7 repelling beads joined by 10 springs

Classical beads a to g move in three dimensions. Each of the springs ab, ac, bc, bd, be, bf, cd, cf, de, fg has the energy r²/2, and each of the 21 pairs of beads adds 1/r², r being their distance. Springs can cross. Enclose the lowest energy E₀.

Bounds are rounded outwards (lower ones down, upper ones up), the best c down, and energies in other dimensions up. Gaps come from the printed bounds.

For any w > 0, 1/r² ≥ m(w) − wr²/2 with m = √(2w), and equality at w = 2/r⁴. Giving each pair a weight w leaves Σ m(w) plus a quadratic form in the positions, with the matrix Ω = L − L(w), where L is the springs' graph Laplacian and L(w) that of the weights. So Ω ⪰ 0 proves E₀ ≥ Σ m(w).

Equal weights. The degrees are 2, 5, 4, 3, 2, 3, 1, and det(λ − L) = λ(λ⁶ − 20λ⁵ + 156λ⁴ − 600λ³ + 1181λ² − 1100λ + 364). Its lowest nonzero root, 0.7082, must cover the eigenvalue 7w of L(w), so w = 0.1011 (rounded down) and E₀ ≥ 9.44.

Paths. There are 10, 8, 3 pairs at graph distances D = 1, 2, 3. Try w = c/D⁴. By Cauchy–Schwarz a pair's r² is at most D times the sum of r² along a shortest path, so it loads each spring there by c/D³, shared equally among such paths. The loads, divided by c, are
bf: 1 + 3/8 + 2/27 = 1.4491
fg: 1 + 2/8 + 3/27 = 1.3611
be: 1 + (5/2)/8 + 1/27 = 1.3495
cf: 1 + 2/8 + 1/27 = 1.287
ab: 1 + 2/8 + (1/2)/27 = 1.2685
cd: 1 + (3/2)/8 + (1/2)/27 = 1.206
ac bd: 1 + 1/8 + (1/2)/27 = 1.1435
bc de: 1 + (1/2)/8 = 1.0625
Loads up to 1 keep Ω ⪰ 0, so c ≈ 0.6901. The unrounded c gives m ≈ 1.1748, 0.2937, 0.1305 and E₀ ≥ 14.48. Testing Ω directly allows c = 0.7663, for 15.26.

Free weights. E is convex in the Gram matrix of the beads, so its minimum in 6 dimensions is easy to find, and its unrounded distances give the best w, here rounded down.
pairs | D | r | w | m
ab | 1 | 1.311 | 0.676 | 1.1628
ac | 1 | 1.255 | 0.806 | 1.2696
bc | 1 | 1.129 | 1.22 | 1.5620
bd | 1 | 1.218 | 0.909 | 1.3483
be | 1 | 1.306 | 0.686 | 1.1713
bf | 1 | 1.372 | 0.563 | 1.0611
cd | 1 | 1.306 | 0.688 | 1.1730
cf | 1 | 1.301 | 0.698 | 1.1815
de | 1 | 1.220 | 0.902 | 1.3431
fg | 1 | 1.297 | 0.705 | 1.1874
ad | 2 | 1.968 | 0.133 | 0.5158
ae | 2 | 2.345 | 0.0661 | 0.3636
af | 2 | 1.973 | 0.131 | 0.5119
bg | 2 | 2.623 | 0.0422 | 0.2905
ce | 2 | 2.163 | 0.0913 | 0.4273
cg | 2 | 2.519 | 0.0496 | 0.3150
df | 2 | 2.101 | 0.102 | 0.4517
ef | 2 | 2.490 | 0.052 | 0.3225
ag | 3 | 3.138 | 0.0206 | 0.2030
dg | 3 | 3.325 | 0.0163 | 0.1806
eg | 3 | 3.631 | 0.0115 | 0.1517
Ω has the diagonal 0.167, 0.904, 0.447, 0.25, 0.191, 0.749, 0.155, and exact elimination finds only the positive pivots 0.167, 0.276, 0.134, 0.01, 0.005, 0.007. So E₀ ≥ 16.193. Weights of 14 digits (<0.01 s) give 16.209961, and with the best of 150 descents in 3D,
16.209961 ≤ E₀ ≤ 16.209962.

Relative to the upper bound, the gap is 42% with equal weights, 11% with paths, 5.9% with the best c and under 0.0001% with free weights. The relaxed optimum spans 3 dimensions (numerically), with Σx² = 9.09, 2.93, 1.14 along its principal axes. The best energies found in 1D (21.0911) and in 2D (16.8131) obey the same bound.